Zero-point energy of SO₂ with the exact kinetic energy

In SO₂, let ρ₁ and ρ₂ be the vectors from the central S to the two O atoms, in units of 1.438 Å, and θ the angle between them. Put uᵢ = 1/|ρᵢ|, zᵢ = 1 − uᵢ and d = cos θ + 0.484. With the commonest isotopes and the centre of mass removed, in cm⁻¹,

H = −0.5097(∇₁² + ∇₂²) − (0.505∇₁ + 0.505∇₂)² + V₁ + V₂ + 0.5097(u₁² + u₂²)(54700d² − 12300d³) + W,
Vᵢ = 538000zᵢ² − 624000zᵢ³ + 20000000zᵢ⁶,
W = 10000z₁z₂ − 20000(z₁u₁d + z₂u₂d).

The potential was fitted to B3LYP/def2-TZVPP gradients near equilibrium, except for the sixth powers, which were added to keep each Vᵢ above most of its quadratic term. The rounded numbers define H. Bound the lowest of its levels E₀ ≤ E₁ ≤ … with zero angular momentum and no exchange symmetry imposed. All claims are about this model, not about experiment.

Bounds, including any figure marked "at least", are rounded outwards (lower ones down, upper ones up), and the coefficients of inequalities in the safe direction. Gaps and percentages come from the printed bounds.

Three steps lead to a solvable operator below H. The term with the sum of gradients is the central S atom's kinetic energy, which is nonnegative and is dropped. By Sturm's theorem Vᵢ ≥ 445000zᵢ². And completing squares, 10000z₁z₂ ≥ −5000(z₁² + z₂²) and −20000zᵢuᵢd ≥ −19700zᵢ² − 10000·0.5097uᵢ²d².

At zero angular momentum ψ depends only on the lengths ρᵢ and on c = cos θ, and on ρ₁ρ₂ψ each −∇ᵢ² acts as −∂²/∂ρᵢ² + uᵢ²L², with L² = −∂_c(1 − c²)∂_c. What is left therefore separates, since both bonds see the same angular operator L² + 44700d² − 12300d³. Its lowest levels λ are at least 184.02, 552.28 and 918.78, as found in Legendre polynomials with the potential among high degrees replaced by its minimum.

Each bond is then a Kratzer problem k(−∂²/∂ρ² + λu²) + Dz², with levels D(1 − g/n²) for g = D/k and n = v + ½ + √(g + λ + ¼), v = 0, 1, …. For S–O, k = 0.5097 and D = 445000 − 5000 − 19700 = 420300, so g ≈ 824603 and the lowest has n − √g ≈ 0.601456 and an energy of at least 556.21. Adding the two bonds' energies at the same λ, for quanta (v₁, v₂, angular), gives E₀ ≥ 1112.42 from (0, 0, 0), E₁ ≥ 1486.86 from (0, 0, 1), E₂ ≥ 1859.2 from (0, 0, 2) and E₃ ≥ 2034.75 from (0, 1, 0) (200 ms).

That bound on E₀ is 422 under the best upper bound below, or 27% of E₀. In the best trial state below (uncertified), the central atom's kinetic energy accounts for 246 of it, the lowered stretching curves for 107 and the cross terms for 48; the other 21 is gained by relaxing the state.

Temple's inequality needs a bound on E₁ above E₀ ≈ 1534.3, and 1486.86 is below it. Call the separable operator H₀. The levels of H₀ + t(H − H₀) rise with t, so a lower bound at one t holds at all larger t, and for H. If at some t a level's Ritz value is under the known bound on the next, Lehmann's method bounds that level and all lower ones from below. Starting from the separable state (0, 0, 2), with 520 functions (33 s):

t | known | Ritz value of the level beneath, at this t | new bounds
0.6 | E₂ ≥ 1859.2 | 1839.1 | E₁ ≥ 1839.1

Now take ρ₁^840.1 exp(−839ρ₁) ρ₂^840.1 exp(−839ρ₂) (1 − cos θ)^115(1 + cos θ)^40 times a polynomial in ρ₁, ρ₂ and cos θ. All integrals are rational multiples of its norm (4.4 s). The Ritz energy ε is an upper bound, and with E₁ ≥ 1839.1 and the variance σ², Temple's lower bound is ε − σ²/(1839.1 − ε), provided that the denominator is positive.

degree | functions | ε | σ² | Temple's bound | gap/E₀
0 | 1 | 1554 | 35630 | 1428 | 8.2%
2 | 10 | 1536 | 3087 | 1525 | 0.72%
4 | 35 | 1534.37 | 184.7 | 1533.75 | 0.040%
6 | 84 | 1534.321 | 8.070 | 1534.294 | 0.0018%
8 | 165 | 1534.3192 | 0.4322 | 1534.3176 | 0.00010%
10 | 286 | 1534.31904 | 0.03591 | 1534.31891 | 8.5×10⁻⁶%

So 1534.31891 ≤ E₀ ≤ 1534.31904 for SO₂. The harmonic frequencies of this H are 1376.06, 1178.68 and 525.11, and half their sum, 1539.925, is too high by at least 5.6. The best state has ⟨zᵢ⟩ = 0.00245 and ⟨d⟩ = 0.00055, uncertified.

Gaps and ratios use the printed bounds unless stated. Intermediate decimals and uncertified values are each rounded from full precision, but the half sum and the gain from relaxing use the printed ones. The final lower bound is the row of degree 10.